Casimir bounds for spins 3/2 on a tetrahedron with a dangling site

All 5 sites have spin s = 3/2. H = Σ J Sᵢ·Sⱼ over 7 bonds:
J = 3 on 1–2, 1–3, 2–3
J = 2 on 1–4, 2–4, 3–4
J = −1 on 4–5
Bound E₀, the lowest of its 1024 energies, by splitting H into solvable pieces.

Bounds are rounded outwards (lower ones down, upper ones up). Gaps, the slack and its shares come from the printed numbers.

If H is a sum of pieces, E₀ is at least the sum of their lowest eigenvalues. S(A) sums the spins on the sites A, so S(A)² = Σ s(s+1) + 2Σ Sᵢ·Sⱼ. Two such spins of sizes a and b, coupled to c (written a ⊗ b → c), have S(A)·S(B) = [c(c+1) − a(a+1) − b(b+1)]/2. Images are under the 6 symmetries generated by (2 3) and (1 2).

Minimizing each bond, E₀ ≥ −3×3×(3/2)×(3/2 + 1) − 3×2×(3/2)×(3/2 + 1) − (3/2)×(3/2) = −58.5. That would need S₁·S(2,3,4) = −3×3.75 = −11.25, below its minimum −8.25.

A star is a site with some of its neighbours. A linear program shares the couplings among stars:
  1.5 S₁·S(2,3,4) ≥ −1.5×(3/2)×(9/2 + 1) = −12.375; likewise S₂·S(1,3,4) and S₃·S(1,2,4)
  0.5 S₄·S(1,2,3) ≥ −0.5×(3/2)×(9/2 + 1) = −4.125
  −S₄·S₅ ≥ −(3/2)×(3/2) = −2.25
Pairs in several pieces get their full J: 2×1.5 = 3 on 1–2; 1.5 + 0.5 = 2 on 1–4 (and pairs equivalent by symmetry). So E₀ ≥ −3×12.375 − 4.125 − 2.25 = −43.5. No weights do better: ⟨Sᵢ·Sⱼ⟩ = −2.75 on 1–2, 1–3, 1–4, 2–3, 2–4, 3–4; 2.25 on 4–5 obeys all such inequalities at this energy. But it makes S(1,2,3,4)² = 15 + 2×(−6×2.75) = −18, below its minimum 0.

Adding triangles and tetrahedra:
  S(1,2,3,4)² ≥ 0
  0.5 S(1,2,3)² ≥ 0.5×(1/2)×(3/2) = 0.375
  −S₄·S₅ ≥ −(3/2)×(3/2) = −2.25
Pairs in several pieces get their full J: 2 + 1 = 3 on 1–2. Subtract the squares' s(s+1) terms, 5.5×3.75 = 20.625. So E₀ ≥ 0.375 − 2.25 − 20.625 = −22.5. Bicliques such as S(1,2)·S(3,4) gain nothing.

S(A)², S(B)² and S(A)·S(B) commute, so mixed pieces are solvable too, bonded or not:
  2 S₄·S(1,2,3) + 1.5 S(1,2,3)² is least at 3/2 ⊗ 3/2 → 0: 2×(−3.75) + 1.5×3.75 = −1.875
  −S₄·S₅ ≥ −(3/2)×(3/2) = −2.25
Subtract the squares' s(s+1) terms, 4.5×3.75 = 16.875. So E₀ ≥ −1.875 − 2.25 − 16.875 = −21.

Any state's mean energy bounds E₀ from above. A collinear state with 2, 3 down frustrates 1–4, 2–3 and gives −2×6.75 − 2×4.5 − 2.25 + 4.5 + 6.75 = −13.5. In a coupled state Sᵢ acts as gᵢS(A) (projection theorem), with g = 1 at first. Joining A to B adds the energy K times the product S(A)·S(B), where K = Σ J gᵢgⱼ over the bonds between them:
  S₂ with S₃, 3/2 ⊗ 3/2 → 1: product (2 − 3.75 − 3.75)/2 = −2.75, K = 3, energy −8.25; g scales by 1/2 and 1/2.
  S₁ with S(2,3), 3/2 ⊗ 1 → 1/2: product (0.75 − 3.75 − 2)/2 = −2.5, K = 2×3×(1/2) = 3, energy −7.5; g scales by (3.75 − 2.5)/0.75 = 5/3 and −2/3.
  S(1,2,3) with S₄, 1/2 ⊗ 3/2 → 1: product (2 − 0.75 − 3.75)/2 = −1.25, K = 2×(5/3) + 2×2×(−1/3) = 2, energy −2.5; g scales by (0.75 − 1.25)/2 = −1/4 and 5/4.
  S(1,2,3,4) with S₅, 1 ⊗ 3/2 → 5/2: product (8.75 − 2 − 3.75)/2 = 1.5, K = −1×(5/4) = −1.25, energy −1.875.
So E₀ ≤ −8.25 − 7.5 − 2.5 − 1.875 = −20.125, with S = 5/2.

method | certified E₀ | relative gap to −20.278
7 bonds | ≥ −58.500 | 188%
+ 23 stars | ≥ −43.500 | 115%
+ 5 triangles and tetrahedra | ≥ −22.500 | 11%
+ 3 bicliques | ≥ −22.500 | 11%
2 pieces as above | ≥ −21.000 | 3.6%
SDP, ⟨O†O⟩ ≥ 0 for O linear in the spins (4 moments, <0.1 s) | ≥ −23.126 | 14%
SDP, O quadratic (20 moments, <0.1 s) | ≥ −20.650 | 1.8%
collinear | ≤ −13.500 | 33%
coupled | ≤ −20.125 | 0.75%
diagonalization (blocks ≤ 36, <0.1 s) | −20.279 to −20.278 | 0

Uncertified ⟨Sᵢ·Sⱼ⟩, averaged over images, in one of the degenerate ground states (coupled state in brackets): −1.75 (−1.75) on 1–2, −0.40 (−0.42) on 1–4, 2.12 (1.88) on 4–5. The last split's slack, −20.278 + 21 = 0.722, divides among its pieces by how far their means in that state (from unrounded correlations) exceed their minima:
piece | mean | minimum | share with images
2 S₄·S(1,2,3) + 1.5 S(1,2,3)² | −1.28 | −1.875 | 82%
−S₄·S₅ | −2.122 | −2.25 | 18%

Diagonalization finds S = 5/2 for the ground state. It puts other total spins, led by 3/2, above −20.072, so at least 0.206 higher.